Two-electron density-matrix bounds for triplet BC⁺ at 2.2 Å, (6e, 8o)

The bond is stretched from 1.52 to 2.2 Å. H is the Coulomb Hamiltonian of 6 electrons in the 8 natural orbitals of a ³B₂ CASSCF/cc-pVTZ solution, with 2 inner orbitals (2 a₁) kept full. This finite model is defined by its integrals in double precision, and its lower bounds say nothing about the continuum.

Orbitals (C2v labels; main atomic weights):
1 (a₁): σ; C 2s 82%, B 2s 9%
2 (a₁): σ on B; B 2s 81%, C 2s 11%
3 (b₂): C 2pπ
4 (a₁): σ; C 2p 63%, B 2p 26%
5 (b₁), 6 (b₂): B 2pπ
7 (a₁): σ*; B 2p 64%, C 2p 26%
8 (b₁): C 2pπ

The determinant Φ with occupations |22110000⟩ and unpaired spins up lies at −61.9372 hartree. E is H's lowest triplet eigenvalue, in millihartree (mEh) from there, and −E will be called the correlation energy. How closely does each positivity condition bound E, and what does it forbid?

Energy bounds are rounded outwards (lower ones down, upper ones up). The gaps and percentages that follow come from the printed numbers, and are rounded down where marked ≥.

⟨H⟩ is linear in the one- and two-electron density matrices (the moments), so its minimum under conditions that every state obeys is a lower bound, here certified in interval arithmetic. The minimizing moments are called the optimum. With annihilators a, occupations n = a†a and their total N, ⟨B†B⟩ ≥ 0 for any linear combination B of monomials aa (D), a†a† (Q) or a†a (G). For aaa (T1) or a†aa (T2), the three-electron terms cancel in ⟨B†B + BB†⟩ ≥ 0. With S_z = S = 1, the sum rules are ⟨X(N↑ − 4)⟩ = ⟨X(N↓ − 2)⟩ = ⟨XS₊⟩ = 0 for X = 1 or a†a. They fix 6 ↑↑, 8 ↑↓ and 1 ↓↓ electron pairs, and 6, 24 and 15 hole pairs. The 876 distinct moments fill blocks of these sizes.
operators | A₁ | A₂ | B₁ | B₂
D, Q, ΔS_z = 0 | 24 | 8 | 16 | 16
D, Q, ΔS_z = ±1 | 8 | 4 | 8 | 8
G, ΔS_z = 0 | 48 | 16 | 32 | 32
G, ΔS_z = ±1 | 24 | 8 | 16 | 16
T1, ΔS_z = ±1/2 | 64 | 48 | 56 | 56
T1, ΔS_z = ±3/2 | 12 | 16 | 14 | 14
T2, ΔS_z = ±1/2 | 224 | 144 | 184 | 184
T2, ΔS_z = ±3/2 | 64 | 48 | 56 | 56

H couples Φ by V = 105 mEh to a function with occupations |21110010⟩ that lies Δ = 540 above it, so those two alone reach about Δ/2 − √(V² + Δ²/4) = −20. Full CI (384 ³B₂ functions) gives a state Ψ with the leading weights |22110000⟩ 0.874, |21110010⟩ 0.022, |20112000⟩ 0.021, |20110200⟩ 0.019, |02110002⟩ 0.0098, |20110020⟩ 0.0067 and occupations 1.951, 1.843, 0.995, 0.993, 0.062, 0.062, 0.049, 0.048. Another triplet lies only about 22 mEh higher, so an optimum may resemble a mixture of states more than Ψ. Ψ proves E ≤ −93.387 and is numerically exact, so a lower bound's gap to that is its own slack. Among cheaper upper bounds, CISD (81 functions) gives −88.7, CISDT (221 functions) gives −90.8 and CISDTQ (349 functions) gives −93.366, with excitations counted by orbital occupations.

In the ladder, Pauli caps each spin orbital at one electron. An eigenvalue is the least value of a condition's mean square over B with coefficients of norm 1, and the last column has those below −10⁻⁵ of the next two conditions, at each optimum.
conditions | E ≥ | gap | gap over −E | seconds | eigenvalues
D | −2120 | 2026.613 | 2170% | 0.2 | Q −1.9, G −6.3
D+Pauli | −1652 | 1558.613 | 1669% | 0.2 | Q −0.95, G −3.4
DQ | −1126 | 1032.613 | 1106% | 0.3 | G −1.7, T1 −0.50
DG | −120.9 | 27.513 | 29% | 0.4 | Q −0.028, T1 −0.037
DQG | −114.0 | 20.613 | 22% | 0.4 | T1 −0.026, T2 −0.041
DQG+T1 | −107.85 | 14.463 | 15% | 0.9 | T2 −0.018
DQG+T2 | −94.414 | 1.027 | 1.1% | 6.2 | T1 −0.00005
DQG+T1+T2 | −94.414 | 1.027 | 1.1% | 6.9 | –

D alone lets orbital 2 [σ on B] hold 2.91 electrons, and Pauli closes 23% of the D gap.

The D+Pauli optimum violates Q, for example on orbitals 1 [σ] and 8 [C 2pπ]. For B = a†₁↑a†₈↑, B†B = (1−n₁↑)(1−n₈↑) = 1 − n₁↑ − n₈↑ + n₁↑n₈↑ has the mean 0.006 in Ψ, but −0.737 in that optimum. In all, Q closes 34% of the D+Pauli gap. Imposing this inequality alone gives E ≥ −1612, or 7.6% of the gain from Q. All of Q on these 2 orbitals gives E ≥ −1596, or 11% of that gain.

The DQ optimum violates G, for example on orbitals 3 [C 2pπ] and 6 [B 2pπ]. For B = a†₃↑a₆↑, B†B = (1−n₃↑)n₆↑ = n₆↑ − n₃↑n₆↑ has the mean 0.008 in Ψ, but −0.922 in that optimum. In all, G closes 98% of the DQ gap. Imposing this inequality alone gives E ≥ −1115, or 1.1% of the gain from G. All of G on these 2 orbitals gives E ≥ −1105, or 2.1% of that gain.

The DG optimum violates Q, for example on orbitals 3 [C 2pπ], 5, 6 [B 2pπ] and 8 [C 2pπ]. Take B₁ = a†₅↑a†₆↑, B₂ = a†₆↑a†₈↑, B₃ = a†₃↑a†₅↑ and B₄ = a†₃↑a†₈↑.
rounded mean of | Ψ | DG
B₁†B₁ = (1−n₅↑)(1−n₆↑) = 1 − n₅↑ − n₆↑ + n₅↑n₆↑ | 0.9331 | 0.8514
B₂†B₂ = (1−n₆↑)(1−n₈↑) = 1 − n₆↑ − n₈↑ + n₆↑n₈↑ | 0.9407 | 0.8489
B₃†B₃ = (1−n₃↑)(1−n₅↑) = 1 − n₃↑ − n₅↑ + n₃↑n₅↑ | 0.0097 | 0.0794
B₄†B₄ = (1−n₃↑)(1−n₈↑) = 1 − n₃↑ − n₈↑ + n₃↑n₈↑ | 0.0097 | 0.0393
B₁†B₂ = (1 − n₆↑)a†₈↑a₅↑ | 0.0003 | −0.0614
B₁†B₃ = (1 − n₅↑)a†₃↑a₆↑ | −0.0053 | 0.0625
B₁†B₄ = a₆↑a₅↑a†₃↑a†₈↑ = a†₃↑a†₈↑a₆↑a₅↑ | 0.0002 | −0.0091
B₂†B₃ = a₈↑a₆↑a†₃↑a†₅↑ = a†₃↑a†₅↑a₈↑a₆↑ | −0.0005 | −0.0234
B₂†B₄ = −(1 − n₈↑)a†₃↑a₆↑ | 0.0064 | −0.0609
B₃†B₄ = −(1 − n₃↑)a†₈↑a₅↑ | 0.0000 | 0.0524
For B = B₁ + B₂ − 9B₃ + 13B₄, the last column gives ⟨B†B⟩ = 0.8514 + 0.8489 + 81×0.0794 + 169×0.0393 − 2×0.0614 − 18×0.0625 − 26×0.0091 + 18×0.0234 − 26×0.0609 − 234×0.0524 = −0.1348, against 4.5754 in Ψ. In all, Q closes 25% of the DG gap. Imposing this 4×4 block alone gains next to nothing. All of Q on these 4 orbitals gains next to nothing.

The DQG optimum violates T1, for example on orbitals 1 [σ], 5 [B 2pπ] and 8 [C 2pπ]. For B = a₈↑a₅↑a₁↓ (braces are anticommutators), {B†, B} = n₁↓n₅↑n₈↑ + (1−n₁↓)(1−n₅↑)(1−n₈↑) = 1 − n₁↓ − n₅↑ − n₈↑ + n₁↓n₅↑ + n₁↓n₈↑ + n₅↑n₈↑ has the mean 0.008 in Ψ, but −0.005 in that optimum. In all, T1 closes 30% of the DQG gap. Imposing this inequality alone gains next to nothing. All of T1 on these 3 orbitals gains next to nothing.

The DQG optimum violates T2, for example on orbitals 3 [C 2pπ] and 6 [B 2pπ]. For B = a†₆↓a₆↑a₃↑, {B†, B} = n₃↑n₆↑(1−n₆↓) + (1−n₃↑)(1−n₆↑)n₆↓ = n₆↓ + n₃↑n₆↑ − n₃↑n₆↓ − n₆↑n₆↓ has the mean 0.003 in Ψ, but −0.009 in that optimum. In all, T2 closes 95% of the DQG gap. Imposing this inequality alone gains next to nothing. All of T2 on these 2 orbitals gains next to nothing.

T2 closes 93% of the DQG+T1 gap. Its eigenvalue −0.018 at that optimum belongs to B = 0.36 n₂↓a₇↑ + 0.31 n₆↑a₇↑ + 0.30 a†₂↓a₇↑a₁↓ − 0.25 n₇↑a₄↑ + 0.24 n₅↑a₇↑ + …

The optima's moments, here and above, are uncertified. In this selection, n with no arrow counts both spins, and S is an orbital's spin.
rounded mean of | Ψ | DQG+T1+T2 | DQG+T1 | DQG | DQ
n₁ | 1.951 | 1.947 | 1.925 | 1.918 | 1.008
n₂ | 1.843 | 1.837 | 1.801 | 1.789 | 0.990
n₃ | 0.995 | 0.987 | 0.938 | 0.943 | 0.617
n₄ | 0.993 | 0.986 | 0.943 | 0.939 | 0.695
n₅ | 0.062 | 0.067 | 0.119 | 0.120 | 0.713
n₆ | 0.062 | 0.066 | 0.082 | 0.084 | 0.628
n₇ | 0.049 | 0.054 | 0.069 | 0.076 | 0.592
n₈ | 0.048 | 0.056 | 0.122 | 0.131 | 0.756
a†₅↑a†₅↓a₂↓a₂↑ | −0.138 | −0.139 | −0.139 | −0.142 | 0.142
a†₆↑a†₆↓a₂↓a₂↑ | −0.132 | −0.132 | −0.138 | −0.142 | −0.066
a†₈↑a†₈↓a₁↓a₁↑ | −0.103 | −0.102 | −0.103 | −0.108 | 0.171
S₃·S₄ | 0.231 | 0.227 | 0.195 | 0.188 | −0.003
S₂·S₄ | −0.011 | −0.012 | −0.009 | −0.008 | −0.170

So −94.414 ≤ E ≤ −93.387. CISD provably holds at least 88.7/114.0 ≥ 77.8% of the correlation energy by DQG, and 88.7/94.414 ≥ 93.9% by DQG+T1+T2.